# A lower bound from separate bonds, with squares for the couplings between them: one C–H σ bond and one C–N π bond of oxazole

Oxazole (C₃H₃NO, SMILES c1cocn1, with its heavy atoms numbered from the left). Bond lengths in Å: C4–N 1.29; C4–H8 1.07. We keep 4 electrons in 4 atom-centred combinations of RHF/6-31G orbitals, and freeze the other 32. They are 1 = sp(C4→H8), 2 = s(H8), 3 = p(C4), 4 = p(N). Only the Coulomb integrals (pp|qq) and the larger exchange integrals (pq|pq) are kept, and the mean field of the others is included in h.

H = Σ h_pq E_pq + ½ Σ (pq|rs) (E_pq E_rs − δ_qr E_ps), where E_pq = a†_p↑ a_q↑ + a†_p↓ a_q↓. It is defined by these rounded integrals, in units of 10 millihartree, with h_pq = h_qp and (pq|rs) = (qp|rs) = (rs|pq). Any others are zero.
h11 = −194, h22 = −145, h33 = −165, h44 = −142, h12 = −43, h34 = −18
(11|11) = 84, (11|22) = 51, (11|33) = 59, (11|44) = 32, (22|22) = 82, (22|33) = 36, (22|44) = 23, (33|33) = 56, (33|44) = 34, (44|44) = 66
(13|13) = 7

Proved bounds are rounded outwards, the gaps between them come from the printed numbers, and a number after “at most” is rounded up. Means, estimates and other approximate numbers below are rounded one at a time, so a list of them can miss its exact total in the last digit, and one that shows as zero may just be small. The bounds and gains that are used to compare choices come from unrounded coefficients, so a proof with rounded ones can differ from them. Choices that are combined are tuned again together, so their gains do not simply add.

The aim is to bound the lowest energy E of 4 electrons from below, while solving nothing larger than two orbitals. Write E12 for E_pq with p = 1 and q = 2, n1 = E11, T12 = E12 + E21, d1 = n1 (n1 − 1)/2 for double occupation, and |X|² = X†X.

An exchange integral K = (pq|pq) contributes −½ K n_p n_q − 2K S_p·S_q + K P_pq to H, where S_p is the spin in orbital p and P_pq = (E_pq² + E_qp²)/2 moves a pair. Between fragments, count its first term as part of the Coulomb repulsion.

## Choosing the fragments

Keep together pairs of orbitals that form bonds in the Hartree–Fock state, and give each fragment the number of electrons that it has there, rounded:
A: orbitals 1 and 2, joined by h12 = −43, with two electrons
B: orbitals 3 and 4, joined by h34 = −18, with two electrons
Solving each bond in the mean field of the rest gives occupations near m = (1.2, 0.8, 0.9, 1.1). The potential that these put on each orbital from the other fragments is (85.15, 57.7, 95.4, 56.8). Measure each fragment's excess of electrons Q, and each bond's dipole D, from them:
QA = n1 + n2 − 2, QB = n3 + n4 − 2
DA = (n1 − n2)/2 − 0.2, DB = (n3 − n4)/2 + 0.1

Then, with the mean field's double counting as the constant,
H = −148.34 + HA + HB + W − 14 S1·S3 + 7 P13
HA = −108.85 n1 − 87.3 n2 + 84 d1 + 82 d2 + 51 n1 n2 − 43 T12
HB = −69.6 n3 − 85.2 n4 + 56 d3 + 66 d4 + 34 n3 n4 − 18 T34
W = 36.625 QA QB + 18.25 QA DB + 14.25 QB DA + 10.5 DA DB

## A trial state

Each bond's lowest singlet comes from a 3 × 3 matrix. With the electrons created in the order of their orbitals, up before down, the fragments' states are close to
φA = 50|20⟩ + 49|↑↓⟩ − 49|↓↑⟩ + 33|02⟩, with ⟨HA⟩ ≈ −218.28 and ⟨DA²⟩ ≈ 0.40
φB = 29|20⟩ + 50|↑↓⟩ − 50|↓↑⟩ + 42|02⟩, with ⟨HB⟩ ≈ −146.45 and ⟨DB²⟩ ≈ 0.33
From the unrounded means, their product Φ has an energy of about −513.06. Mixing in a little of what the couplings do to it, in amounts that are tuned numerically with the whole of H, gives
ψ = (1 − 0.06 DA DB) Φ
and summing exactly over its determinants shows that E ≤ −513.15.

## A first bound

Each P_pq − 2 S_p·S_q is at least −1, as its two parts act on different occupations, so the exchange contributes at least −7. W has only cross terms, and since 2xy ≥ −x² − y², it becomes a sum of squares once enough of each Q² and D² is added. What is added is subtracted from that fragment's Hamiltonian. The amounts are tuned numerically. A Q² costs nothing so long as the fragment still prefers its own number of electrons, but a D² costs its mean value, so the tuning keeps those small.

Completing squares exactly, with the last Q eliminated, confirms that
W + 50.2 QA² + 28.9 QB² + 7.7 DA² + 9.2 DB² ≥ 0.
Subtract from each fragment's Hamiltonian all the terms that were added for it to complete squares, and also μQ, with μ = −9, which changes nothing as the Q add up to zero. Its lowest levels with each number of electrons, rounded down, are then these.

| fragment | 0 | 1 | 2 | 3 | 4 |
| --- | --- | --- | --- | --- | --- |
| A | −219.11 | −203.49 | −221.49 | −196.44 | −205.41 |
| B | −133.70 | −136.97 | −149.71 | −143.59 | −149.30 |

Adding the lowest of each gives E ≥ −148.34 − 7 − 221.49 − 149.71 = −526.54.

The lower bound is at most 13.39 below the upper bound. Evaluating each nonnegative part in ψ shows where that slack lies.

| part | slack |
| --- | --- |
| the bound on the exchange | 7.00 |
| the quadratic form | 5.95 |
| fragment A, above its lowest level | 0.17 |
| fragment B, above its lowest level | 0.27 |

## What to improve

The couplings lower the energy from Φ to ψ by only about 0.09, as they act at second order, while this bound pays for them at first order. The cure is to use squares whose large part gives zero on Φ.

With the best coefficients, better squares would gain this much (computed, not proved).

| better squares for | gain |
| --- | --- |
| the exchange | 5.40 |
| the dipoles | 5.87 |

Treat the exchange and the dipoles. Together they could gain about 12.29.

Besides rounding, two things can make a proof fall short: its tuning leaves safety margins, and it doesn't split a coupling between two fragments if either unrounded part would be under a fifth of it.

## Squares for the exchange

The spin S_p of one orbital in a bond turns the bond's singlet into its triplet. So does the anti-Hermitian spin current S_pq − S_qp, where S_pq = ½ a_p† σ a_q with σ the Pauli matrices. A combination Y of the two annihilates the singlet if, apart from its sign, the current's coefficient is the covalent amplitude divided by the sum of the ionic ones. Rounding that gives
Y1 = S1 − 0.59(S12 − S21)
Y3 = S3 − 0.7(S34 − S43)

For a spin S_r in another fragment, summing over components, |α Y_p + ½ τ S_r|²/α = τ S_p·S_r + α |Y_p|² + (τ²/4α) S_r², and α can grow until an excited level of p's fragment comes down to its ground state. With tuned values, and rounding up,
−11 S1·S3 + 64|Y1|² + 0.48 S3² ≥ 0
−3 S1·S3 + 15|Y3|² + 0.15 S1² ≥ 0

Removing a pair from orbital p, with b_p = a_p↓ a_p↑, either starts from Q > 0 in its fragment or ends at Q < −1. With brackets for the projectors on these, and e_p = 1 − n_p + d_p for an empty orbital, the squares |α b_p [Q > 0] + τ b_q|²/α + |α′ b_p† [Q < −1] + τ b_q†|²/α′ give, after rounding up,
7 P13 + 63 d1 [QA > 0] + 0.78 d3 + 94 e1 [QA < −1] + 0.53 e3 ≥ 0

## Squares for the dispersion

Give half of each product of two dipoles to each of its bonds. The terms of W with a dipole are then Σ D V, where the fields are
VA = 14.25 QB + 5.25 DB
VB = 18.25 QA + 5.25 DA
D doesn't vanish on a bond's state φ, but the anti-Hermitian current E_pq − E_qp excites φ in nearly the same way. So R = D + y (E_pq − E_qp) nearly annihilates it, when y minimizes the length of Rφ:
RA = DA − 0.41(E12 − E21), with ⟨|RA|²⟩ ≈ 0.002 in φA
RB = DB − 0.35(E34 − E43), with ⟨|RB|²⟩ ≈ 0.002 in φB
The current drops out of the cross term of the square w |R + V/2w|² = w |R|² + D V + V²/4w, because it commutes with V. That replaces D V by −V²/4w, a polarization energy, and subtracts w |R|² from the bond's Hamiltonian. So w can grow until that brings one of the bond's other levels down to φ. Tuning all the coefficients together gives w = 28.6 for A and w = 20.2 for B. What is left of W is its terms with two Q, which we call W′.

## The improved bound

Completing squares exactly, with the last Q eliminated, confirms that
W′ − VA²/114.4 − VB²/80.8 + 23.8 QA² + 29.8 QB² + 0.6 DA² + 0.4 DB² ≥ 0.
Subtract from each fragment's Hamiltonian all the terms that were added for it to complete squares, and also μQ, with μ = −13, which changes nothing as the Q add up to zero. Its lowest levels with each number of electrons, rounded down, are then these.

| fragment | 0 | 1 | 2 | 3 | 4 |
| --- | --- | --- | --- | --- | --- |
| A | −216.37 | −218.06 | −218.70 | −217.33 | −155.67 |
| B | −145.94 | −142.68 | −147.17 | −146.41 | −145.79 |

Adding the lowest of each gives E ≥ −148.34 − 218.7 − 147.17 = −514.21.

The lower bound is at most 1.06 below the upper bound. Evaluating each nonnegative part in ψ shows where that slack lies.

| part | slack |
| --- | --- |
| the squares for S1·S3 | 0.30 |
| the squares for P13 | 0.21 |
| the square with RA | 0.08 |
| the square with RB | 0.12 |
| the quadratic form | 0.16 |
| fragment A, above its lowest level | 0.08 |
| fragment B, above its lowest level | 0.11 |

## Result

So −514.21 ≤ E ≤ −513.15 is proved for this Hamiltonian. The window is 1.06 wide (about 11 millihartree). Diagonalizing in floating point gives E ≈ −513.32, which isn't part of the proof.

# The same method for one C–H σ bond and one C–N π bond of oxazole with its C4–H8 bond stretched to 1.25 Å

Oxazole (C₃H₃NO, SMILES c1cocn1, with its heavy atoms numbered from the left), with its C4–H8 bond stretched from 1.07 to 1.25 Å. Bond lengths in Å: C4–N 1.29. We keep 4 electrons in 4 atom-centred combinations of RHF/6-31G orbitals, and freeze the other 32. They are 1 = sp(C4→H8), 2 = s(H8), 3 = p(C4), 4 = p(N). Only the Coulomb integrals (pp|qq) and the larger exchange integrals (pq|pq) are kept, and the mean field of the others is included in h.

H = Σ h_pq E_pq + ½ Σ (pq|rs) (E_pq E_rs − δ_qr E_ps), where E_pq = a†_p↑ a_q↑ + a†_p↓ a_q↓. It is defined by these rounded integrals, in units of 10 millihartree, with h_pq = h_qp and (pq|rs) = (qp|rs) = (rs|pq). Any others are zero.
h11 = −189, h22 = −143, h33 = −161, h44 = −141, h12 = −33, h34 = −18
(11|11) = 81, (11|22) = 46, (11|33) = 58, (11|44) = 31, (22|22) = 77, (22|33) = 33, (22|44) = 22, (33|33) = 56, (33|44) = 34, (44|44) = 66
(13|13) = 7

The aim is to bound the lowest energy E of 4 electrons from below, while solving nothing larger than two orbitals.

## Choosing the fragments

Keep together pairs of orbitals that form bonds in the Hartree–Fock state, and give each fragment the number of electrons that it has there, rounded:
A: orbitals 1 and 2, joined by h12 = −33, with two electrons
B: orbitals 3 and 4, joined by h34 = −18, with two electrons
Solving each bond in the mean field of the rest gives occupations near m = (1.1, 0.9, 0.9, 1.1). The potential that these put on each orbital from the other fragments is (83.15, 53.9, 89.65, 53.9). Measure each fragment's excess of electrons Q, and each bond's dipole D, from them:
QA = n1 + n2 − 2, QB = n3 + n4 − 2
DA = (n1 − n2)/2 − 0.1, DB = (n3 − n4)/2 + 0.1

Then, with the mean field's double counting as the constant,
H = −139.975 + HA + HB + W − 14 S1·S3 + 7 P13
HA = −105.85 n1 − 89.1 n2 + 81 d1 + 77 d2 + 46 n1 n2 − 33 T12
HB = −71.35 n3 − 87.1 n4 + 56 d3 + 66 d4 + 34 n3 n4 − 18 T34
W = 35.125 QA QB + 17.25 QA DB + 15.25 QB DA + 12.5 DA DB

## A trial state

Each bond's lowest singlet comes from a 3 × 3 matrix. With the electrons created in the order of their orbitals, up before down, the fragments' states are close to
φA = 47|20⟩ + 50|↑↓⟩ − 50|↓↑⟩ + 33|02⟩, with ⟨HA⟩ ≈ −201.45 and ⟨DA²⟩ ≈ 0.38
φB = 28|20⟩ + 50|↑↓⟩ − 50|↓↑⟩ + 43|02⟩, with ⟨HB⟩ ≈ −150.12 and ⟨DB²⟩ ≈ 0.33
From the unrounded means, their product Φ has an energy of about −491.57. Mixing in a little of what the couplings do to it, in amounts that are tuned numerically with the whole of H, gives
ψ = (1 − 0.08 DA DB) Φ
and summing exactly over its determinants shows that E ≤ −491.70.

## A first bound

Each P_pq − 2 S_p·S_q is at least −1, as its two parts act on different occupations, so the exchange contributes at least −7.

Completing squares exactly, with the last Q eliminated, confirms that
W + 44.2 QA² + 30 QB² + 9.2 DA² + 10.1 DB² ≥ 0.
Subtract from each fragment's Hamiltonian all the terms that were added for it to complete squares, and also μQ, with μ = −13, which changes nothing as the Q add up to zero. Its lowest levels with each number of electrons, rounded down, are then these.

| fragment | 0 | 1 | 2 | 3 | 4 |
| --- | --- | --- | --- | --- | --- |
| A | −202.90 | −190.90 | −205.08 | −188.47 | −198.80 |
| B | −146.11 | −144.12 | −153.73 | −146.40 | −153.01 |

Adding the lowest of each gives E ≥ −139.975 − 7 − 205.08 − 153.73 = −505.785.

The lower bound is at most 14.09 below the upper bound.

| part | slack |
| --- | --- |
| the bound on the exchange | 7.00 |
| the quadratic form | 6.55 |
| fragment A, above its lowest level | 0.19 |
| fragment B, above its lowest level | 0.34 |
| rounding of the total and of the rows above | 0.01 |

## What to improve

The couplings lower the energy from Φ to ψ by only about 0.13, as they act at second order, while this bound pays for them at first order.

With the best coefficients, better squares would gain this much (computed, not proved).

| better squares for | gain |
| --- | --- |
| the exchange | 5.03 |
| the dipoles | 6.56 |

Treat the exchange and the dipoles. Together they could gain about 12.79.

## Squares for the exchange

The spin S_p of one orbital in a bond turns the bond's singlet into its triplet. So does the anti-Hermitian spin current S_pq − S_qp, where S_pq = ½ a_p† σ a_q with σ the Pauli matrices. A combination Y of the two annihilates the singlet if, apart from its sign, the current's coefficient is the covalent amplitude divided by the sum of the ionic ones. Rounding that gives
Y1 = S1 − 0.63(S12 − S21)
Y3 = S3 − 0.7(S34 − S43)

With tuned values, and rounding up,
−10 S1·S3 + 43|Y1|² + 0.59 S3² ≥ 0
−4 S1·S3 + 16|Y3|² + 0.25 S1² ≥ 0

Removing a pair from orbital p, with b_p = a_p↓ a_p↑, either starts from Q > 0 in its fragment or ends at Q < −1. With brackets for the projectors on these, and e_p = 1 − n_p + d_p for an empty orbital, the squares |α b_p [Q > 0] + τ b_q|²/α + |α′ b_p† [Q < −1] + τ b_q†|²/α′ give
6 P13 + 40 d1 [QA > 0] + 0.9 d3 + 64 e1 [QA < −1] + 0.57 e3 ≥ 0
P13 + 11 d3 [QB > 0] + 0.1 d1 + 12 e3 [QB < −1] + 0.09 e1 ≥ 0

## Squares for the dispersion

The terms of W with a dipole are then Σ D V, where the fields are
VA = 15.25 QB + 6.25 DB
VB = 17.25 QA + 6.25 DA
D doesn't vanish on a bond's state φ, but the anti-Hermitian current E_pq − E_qp excites φ in nearly the same way. So R = D + y (E_pq − E_qp) nearly annihilates it, when y minimizes the length of Rφ:
RA = DA − 0.39(E12 − E21), with ⟨|RA|²⟩ ≈ 0.002 in φA
RB = DB − 0.35(E34 − E43), with ⟨|RB|²⟩ ≈ 0.004 in φB
Tuning all the coefficients together gives w = 25.4 for A and w = 20.6 for B.

## The improved bound

Completing squares exactly, with the last Q eliminated, confirms that
W′ − VA²/101.6 − VB²/82.4 + 26.7 QA² + 26.8 QB² + 0.8 DA² + 0.6 DB² ≥ 0.
Subtract from each fragment's Hamiltonian all the terms that were added for it to complete squares, and also μQ, with μ = −15, which changes nothing as the Q add up to zero. Its lowest levels with each number of electrons, rounded down, are then these.

| fragment | 0 | 1 | 2 | 3 | 4 |
| --- | --- | --- | --- | --- | --- |
| A | −201.16 | −201.02 | −202.03 | −200.95 | −165.07 |
| B | −149.99 | −143.85 | −151.01 | −149.17 | −148.22 |

Adding the lowest of each gives E ≥ −139.975 − 202.03 − 151.01 = −493.015.

The lower bound is at most 1.32 below the upper bound.

| part | slack |
| --- | --- |
| the squares for S1·S3 | 0.41 |
| the squares for P13 | 0.27 |
| the square with RA | 0.09 |
| the square with RB | 0.16 |
| the quadratic form | 0.19 |
| fragment A, above its lowest level | 0.09 |
| fragment B, above its lowest level | 0.10 |
| rounding of the total and of the rows above | 0.01 |

## Result

So, rounding outwards, −493.02 ≤ E ≤ −491.70 is proved for this Hamiltonian. The window is 1.32 wide (about 13 millihartree). Diagonalizing in floating point gives E ≈ −491.91, which isn't part of the proof.

# The same method for one C–H σ bond and one C–N π bond of oxazole with its C4–H8 bond stretched to 2.05 Å

Oxazole (C₃H₃NO, SMILES c1cocn1, with its heavy atoms numbered from the left), with its C4–H8 bond stretched from 1.07 to 2.05 Å. Bond lengths in Å: C4–N 1.29. We keep 4 electrons in 4 atom-centred combinations of RHF/6-31G orbitals, and freeze the other 32. They are 1 = sp(C4→H8), 2 = s(H8), 3 = p(C4), 4 = p(N). Only the Coulomb integrals (pp|qq) and the larger exchange integrals (pq|pq) are kept, and the mean field of the others is included in h.

H = Σ h_pq E_pq + ½ Σ (pq|rs) (E_pq E_rs − δ_qr E_ps), where E_pq = a†_p↑ a_q↑ + a†_p↓ a_q↓. It is defined by these rounded integrals, in units of 10 millihartree, with h_pq = h_qp and (pq|rs) = (qp|rs) = (rs|pq). Any others are zero.
h11 = −169, h22 = −122, h33 = −148, h44 = −138, h12 = −12, h34 = −18
(11|11) = 70, (11|22) = 32, (11|33) = 54, (11|44) = 30, (22|22) = 64, (22|33) = 24, (22|44) = 18, (33|33) = 57, (33|44) = 34, (44|44) = 67
(13|13) = 6

The aim is to bound the lowest energy E of 4 electrons from below, while solving nothing larger than two orbitals.

## Choosing the fragments

Keep together pairs of orbitals that form bonds in the Hartree–Fock state, and give each fragment the number of electrons that it has there, rounded:
A: orbitals 1 and 2, joined by h12 = −12, with two electrons
B: orbitals 3 and 4, joined by h34 = −18, with two electrons
Solving each bond in the mean field of the rest gives occupations near m = (1.1, 0.9, 0.8, 1.2). The potential that these put on each orbital from the other fragments is (76.8, 40.8, 77.7, 49.2). Measure each fragment's excess of electrons Q, and each bond's dipole D, from them:
QA = n1 + n2 − 2, QB = n3 + n4 − 2
DA = (n1 − n2)/2 − 0.1, DB = (n3 − n4)/2 + 0.2

Then, with the mean field's double counting as the constant,
H = −121.2 + HA + HB + W − 12 S1·S3 + 6 P13
HA = −92.2 n1 − 81.2 n2 + 70 d1 + 64 d2 + 32 n1 n2 − 12 T12
HB = −70.3 n3 − 88.8 n4 + 57 d3 + 67 d4 + 34 n3 n4 − 18 T34
W = 30.75 QA QB + 13.5 QA DB + 19.5 QB DA + 15 DA DB

## A trial state

Each bond's lowest singlet comes from a 3 × 3 matrix. With the electrons created in the order of their orbitals, up before down, the fragments' states are close to
φA = 30|20⟩ + 50|↑↓⟩ − 50|↓↑⟩ + 22|02⟩, with ⟨HA⟩ ≈ −153.88 and ⟨DA²⟩ ≈ 0.21
φB = 27|20⟩ + 50|↑↓⟩ − 50|↓↑⟩ + 44|02⟩, with ⟨HB⟩ ≈ −150.84 and ⟨DB²⟩ ≈ 0.32
From the unrounded means, their product Φ has an energy of about −425.94. Mixing in a little of what the couplings do to it, in amounts that are tuned numerically with the whole of H, gives
ψ = (1 − 0.12 DA DB) Φ
and summing exactly over its determinants shows that E ≤ −426.09.

## A first bound

Each P_pq − 2 S_p·S_q is at least −1, as its two parts act on different occupations, so the exchange contributes at least −6.

Completing squares exactly, with the last Q eliminated, confirms that
W + 26.8 QA² + 29.3 QB² + 15.1 DA² + 10.9 DB² ≥ 0.
Subtract from each fragment's Hamiltonian all the terms that were added for it to complete squares, and also μQ, with μ = −18, which changes nothing as the Q add up to zero. Its lowest levels with each number of electrons, rounded down, are then these.

| fragment | 0 | 1 | 2 | 3 | 4 |
| --- | --- | --- | --- | --- | --- |
| A | −143.36 | −148.08 | −157.80 | −153.87 | −156.16 |
| B | −153.64 | −149.35 | −154.70 | −141.23 | −139.84 |

Adding the lowest of each gives E ≥ −121.2 − 6 − 157.8 − 154.7 = −439.7.

The lower bound is at most 13.61 below the upper bound.

| part | slack |
| --- | --- |
| the bound on the exchange | 6.00 |
| the quadratic form | 6.51 |
| fragment A, above its lowest level | 0.73 |
| fragment B, above its lowest level | 0.37 |

## What to improve

The couplings lower the energy from Φ to ψ by only about 0.15, as they act at second order, while this bound pays for them at first order.

With the best coefficients, better squares would gain this much (computed, not proved).

| better squares for | gain |
| --- | --- |
| the exchange | 3.66 |
| the dipoles | 7.05 |

Treat the exchange and the dipoles. Together they could gain about 11.89.

## Squares for the exchange

The spin S_p of one orbital in a bond turns the bond's singlet into its triplet. So does the anti-Hermitian spin current S_pq − S_qp, where S_pq = ½ a_p† σ a_q with σ the Pauli matrices. A combination Y of the two annihilates the singlet if, apart from its sign, the current's coefficient is the covalent amplitude divided by the sum of the ionic ones. Rounding that gives
Y1 = S1 − 0.96(S12 − S21)
Y3 = S3 − 0.7(S34 − S43)

With tuned values, and rounding up,
−3 S1·S3 + 6.1|Y1|² + 0.37 S3² ≥ 0
−9 S1·S3 + 20|Y3|² + 1.02 S1² ≥ 0

Removing a pair from orbital p, with b_p = a_p↓ a_p↑, either starts from Q > 0 in its fragment or ends at Q < −1. With brackets for the projectors on these, and e_p = 1 − n_p + d_p for an empty orbital, the squares |α b_p [Q > 0] + τ b_q|²/α + |α′ b_p† [Q < −1] + τ b_q†|²/α′ give
2 P13 + 6.7 d1 [QA > 0] + 0.6 d3 + 15 e1 [QA < −1] + 0.27 e3 ≥ 0
4 P13 + 24 d3 [QB > 0] + 0.67 d1 + 20 e3 [QB < −1] + 0.8 e1 ≥ 0

## Squares for the dispersion

The terms of W with a dipole are then Σ D V, where the fields are
VA = 19.5 QB + 7.5 DB
VB = 13.5 QA + 7.5 DA
D doesn't vanish on a bond's state φ, but the anti-Hermitian current E_pq − E_qp excites φ in nearly the same way. So R = D + y (E_pq − E_qp) nearly annihilates it, when y minimizes the length of Rφ:
RA = DA − 0.26(E12 − E21), with ⟨|RA|²⟩ ≈ 0.003 in φA
RB = DB − 0.35(E34 − E43), with ⟨|RB|²⟩ ≈ 0.005 in φB
Tuning all the coefficients together gives w = 28.3 for A and w = 18.6 for B.

## The improved bound

Completing squares exactly, with the last Q eliminated, confirms that
W′ − VA²/113.2 − VB²/74.4 + 24.4 QA² + 22.2 QB² + 1.2 DA² + 0.9 DB² ≥ 0.
Subtract from each fragment's Hamiltonian all the terms that were added for it to complete squares, and also μQ, with μ = −20, which changes nothing as the Q add up to zero. Its lowest levels with each number of electrons, rounded down, are then these.

| fragment | 0 | 1 | 2 | 3 | 4 |
| --- | --- | --- | --- | --- | --- |
| A | −153.70 | −152.80 | −155.00 | −154.28 | −150.07 |
| B | −149.85 | −147.18 | −151.55 | −150.50 | −132.38 |

Adding the lowest of each gives E ≥ −121.2 − 155 − 151.55 = −427.75.

The lower bound is at most 1.66 below the upper bound.

| part | slack |
| --- | --- |
| the squares for S1·S3 | 0.78 |
| the squares for P13 | 0.28 |
| the square with RA | 0.16 |
| the square with RB | 0.15 |
| the quadratic form | 0.23 |
| fragment A, above its lowest level | 0.02 |
| fragment B, above its lowest level | 0.04 |

## Result

So −427.75 ≤ E ≤ −426.09 is proved for this Hamiltonian. The window is 1.66 wide (about 17 millihartree). Diagonalizing in floating point gives E ≈ −426.43, which isn't part of the proof.